Bounds on He₆¹⁰⁺ (line, R = 1.25 bohr) carried over from other molecules

Two electrons move in the continuum around fixed nuclei: He(1), He(2), He(3), He(4), He(5) and He(6) lie on a line in that order, with spacing R, where R = 1.25. In atomic units Ĥ = h₁ + h₂ + 1/r₁₂, with h = −∇²/2 − 2/r_He(1) − 2/r_He(2) − 2/r_He(3) − 2/r_He(4) − 2/r_He(5) − 2/r_He(6). Energies omit the nuclear repulsion, 5·4/1.25 + 4·4/2.5 + 3·4/3.75 + 2·4/5 + 4/6.25 = 27.84. The point group is D∞h, of whose rotations about the z axis only multiples of 45° are used to sort the states. How well do certified results for other charges and sizes bound the energy E of its lowest singlet and triplet, with no new integral?

Bounds are rounded outwards (lower ones down, upper ones up), with L/κ and its weighted sum rounded down and the cost of missing charge up. Percentages come from the printed numbers.

Let another molecule have the certified lower bound L, and fit on some of these centres when enlarged κ times. Scaling gives κT − ΣZ/r + 1/r₁₂ ≥ L/κ with its charges Z, where T is the kinetic energy. Averaging over equivalent placings shares those charges out. From a library of solved molecules of comparable charge and size, a linear program picks some, with weights w that use no more repulsion than Ĥ has (Σw ≤ 1), and leave a share t = 1 − Σwκ ≥ 0 of T. If charges totalling z are missing once w is rounded down, they and tT are bounded like a hydrogenic atom, which costs z²/t for singlets and 5z²/(8t) for triplets. Then E is at least Σ wL/κ less that cost. Each row names a molecule, its charges and the centres that it is put on, and κ is the first two centres' distance here over that in the molecule (rounded up if irrational).

singlets of diatomics | L | κ | Z at He(1) | Z at He(2) | Z at He(3) | L/κ | w
Ne₂¹⁸⁺ (10, 10) on He(1), He(3) | −115.216 | 2.5/1.25 = 2 | 5 | 0 | 5 | −57.608 | 0.136
Ne₂¹⁸⁺ (10, 10) on He(2), He(4) | −115.216 | 2.5/1.25 = 2 | 0 | 5 | 5 | −57.608 | 0.136
C₂¹⁰⁺ (6, 6) on He(1), He(2) | −43.354 | 1.25/1.5 = 5/6 | 3 | 3 | 0 | −52.025 | 0.439
C₂¹⁰⁺ (6, 6) on He(3), He(4) | −43.354 | 1.25/1.5 = 5/6 | 0 | 0 | 6 | −52.025 | 0.106
weighted sum |  | 5989/6000 | 1.997 | 1.997 | 1.996 | −44.0231 | 0.817

With z = 2·0.003 + 2·0.003 + 2·0.004 and t = 11/6000, E ≥ −44.0231 − 0.2182 = −44.2413.

singlets of up to four centres | L | κ | Z at He(1) | Z at He(2) | Z at He(3) | L/κ | w
C₃¹⁶⁺ (6, 6, 6) on He(1), He(2), He(3) | −56.997 | 1.25/1 = 1.25 | 3 | 3 | 3 | −45.598 | 0.233
Be₄¹⁴⁺ (4, 4, 4, 4) on He(1), He(2), He(4), He(5) | −35.017 | 1.25/0.8 = 1.5625 | 2 | 4 | 2 | −22.411 | 0.207
LiHe₂H⁶⁺ (3, 1, 2, 2) on He(1), He(2), He(3), He(4) | −9.972 | 1.25/2 = 0.625 | 1.5 | 0.5 | 2 | −15.956 | 0.145
LiHe₂H⁶⁺ (3, 2, 1, 2) on He(1), He(2), He(3), He(4) | −10.540 | 1.25/2 = 0.625 | 1.5 | 1 | 1.5 | −16.864 | 0.394
Be₂⁶⁺ (4, 4) on He(1), He(6) | −18.805 | 6.25/2.5 = 2.5 | 4 | 0 | 0 | −7.522 | 0.018
weighted sum |  | 0.9965625 | 1.9935 | 1.9935 | 1.994 | −24.3569 | 0.997

With z = 2·0.0065 + 2·0.0065 + 2·0.006 and t = 0.0034375, E ≥ −24.3569 − 0.4201 = −24.7770.

singlets of up to six centres | L | κ | Z at He(1) | Z at He(2) | Z at He(3) | L/κ | w
C₃¹⁶⁺ (6, 6, 6) on He(1), He(2), He(3) | −56.997 | 1.25/1 = 1.25 | 3 | 3 | 3 | −45.598 | 1/6
C₃¹⁶⁺ (6, 6, 6) on He(2), He(3), He(4) | −56.997 | 1.25/1 = 1.25 | 0 | 3 | 6 | −45.598 | 1/30
He₃H⁵⁺ (2, 2, 1, 2) on He(3), He(4), He(5), He(6) | −6.536 | 1.25/2.5 = 0.5 | 1 | 0.5 | 2 | −13.072 | 0.1
He₅H⁹⁺ (2, 2, 2, 1, 2, 2) on He(1), He(2), He(3), He(4), He(5), He(6) | −12.810 | 1.25/1.25 = 1 | 2 | 2 | 1.5 | −12.810 | 0.6
He₅H⁹⁺ (2, 2, 2, 2, 1, 2) on He(1), He(2), He(3), He(4), He(5), He(6) | −13.462 | 1.25/1.25 = 1 | 2 | 1.5 | 2 | −13.462 | 0.1
weighted sum |  | 1 | 2 | 2 | 2 | −19.4590 | 1

No charge is missing, so E ≥ −19.4590. From above, the library's best singlet trial function for this shape, that of He₄H₂⁸⁺ (1, 2, 2, 2, 2, 1) on He(1), He(2), He(3), He(4), He(5), He(6), with κ = 1, has T ≤ 3.969, 1/r₁₂ ≤ 0.757 and Σ1/r ≥ 0.717 at He(1)/He(6), 1.452 at He(2)/He(5) and 2.641 at He(3)/He(4), so E ≤ 3.969 + (0.757 − 4·0.717 − 4·1.452 − 4·2.641) ≤ −14.514.

triplets of diatomics | L | κ | Z at He(1) | Z at He(2) | Z at He(3) | L/κ | w
Ne₂¹⁸⁺ (10, 10) on He(1), He(3) | −115.216 | 2.5/1.25 = 2 | 5 | 0 | 5 | −57.608 | 0.136
Ne₂¹⁸⁺ (10, 10) on He(2), He(4) | −115.216 | 2.5/1.25 = 2 | 0 | 5 | 5 | −57.608 | 0.136
C₂¹⁰⁺ (6, 6) on He(1), He(2) | −43.352 | 1.25/1.5 = 5/6 | 3 | 3 | 0 | −52.023 | 0.439
C₂¹⁰⁺ (6, 6) on He(3), He(4) | −43.352 | 1.25/1.5 = 5/6 | 0 | 0 | 6 | −52.023 | 0.106
weighted sum |  | 5989/6000 | 1.997 | 1.997 | 1.996 | −44.0220 | 0.817

With z = 2·0.003 + 2·0.003 + 2·0.004 and t = 11/6000, E ≥ −44.0220 − 0.1364 = −44.1584.

triplets of up to five centres | L | κ | Z at He(1) | Z at He(2) | Z at He(3) | L/κ | w
C₃¹⁶⁺ (6, 6, 6) on He(1), He(2), He(3) | −56.175 | 1.25/1 = 1.25 | 3 | 3 | 3 | −44.940 | 0.217
Be₄¹⁴⁺ (4, 4, 4, 4) on He(1), He(2), He(4), He(5) | −35.015 | 1.25/0.8 = 1.5625 | 2 | 4 | 2 | −22.410 | 0.228
LiHe₂H⁶⁺ (3, 1, 2, 2) on He(1), He(2), He(3), He(4) | −9.888 | 1.25/2 = 0.625 | 1.5 | 0.5 | 2 | −15.821 | 0.24
LiHe₂H⁶⁺ (3, 2, 1, 2) on He(1), He(2), He(3), He(4) | −10.073 | 1.25/2 = 0.625 | 1.5 | 1 | 1.5 | −16.117 | 0.194
BeH₄⁶⁺ (4, 1, 1, 1, 1) on He(1), He(2), He(3), He(4), He(5) | −12.842 | 1.25/1.5 = 5/6 | 2 | 1 | 1 | −15.411 | 0.12
weighted sum |  | 0.99875 | 1.998 | 1.997 | 1.998 | −23.6346 | 0.999

With z = 2·0.002 + 2·0.003 + 2·0.002 and t = 0.00125, E ≥ −23.6346 − 0.0980 = −23.7326.

triplets of up to six centres | L | κ | Z at He(1) | Z at He(2) | Z at He(3) | L/κ | w
C₃¹⁶⁺ (6, 6, 6) on He(1), He(2), He(3) | −56.175 | 1.25/1 = 1.25 | 3 | 3 | 3 | −44.940 | 1/6
C₃¹⁶⁺ (6, 6, 6) on He(2), He(3), He(4) | −56.175 | 1.25/1 = 1.25 | 0 | 3 | 6 | −44.940 | 1/30
He₃H⁵⁺ (2, 2, 1, 2) on He(3), He(4), He(5), He(6) | −6.503 | 1.25/2.5 = 0.5 | 1 | 0.5 | 2 | −13.006 | 0.1
He₅H⁹⁺ (2, 2, 2, 1, 2, 2) on He(1), He(2), He(3), He(4), He(5), He(6) | −12.762 | 1.25/1.25 = 1 | 2 | 2 | 1.5 | −12.762 | 0.6
He₅H⁹⁺ (2, 2, 2, 2, 1, 2) on He(1), He(2), He(3), He(4), He(5), He(6) | −13.169 | 1.25/1.25 = 1 | 2 | 1.5 | 2 | −13.169 | 0.1
weighted sum |  | 1 | 2 | 2 | 2 | −19.2627 | 1

No charge is missing, so E ≥ −19.2627. From above, the library's best triplet trial function for this shape, that of He₄H₂⁸⁺ (1, 2, 2, 2, 2, 1) on He(1), He(2), He(3), He(4), He(5), He(6), with κ = 1, has T ≤ 4.439, 1/r₁₂ ≤ 0.509 and Σ1/r ≥ 0.767 at He(1)/He(6), 1.676 at He(2)/He(5) and 2.376 at He(3)/He(4), so E ≤ 4.439 + (0.509 − 4·0.767 − 4·1.676 − 4·2.376) ≤ −14.328.

Solving this system directly shows the losses. In brackets is each bound's distance from the direct upper bound, relative to the ionization energy (the ion's ground energy, from a separate trial function, less this level's upper bound: −7.690 + 14.570 = 6.880 for ¹Σg⁺, −7.690 + 14.401 = 6.711 for ³Σu⁺):

spin | direct enclosure | direct, without electron repulsion | carried lower bounds | carried upper bound
singlet | [−14.571525, −14.570801] | −15.426 (12%) | −44.2413 (431%), −24.7770 (148%), −19.4590 (71%) | −14.514 (0.83%)
triplet | [−14.402197, −14.401770] | −14.911 (7.6%) | −44.1584 (443%), −23.7326 (139%), −19.2627 (72%) | −14.328 (1.1%)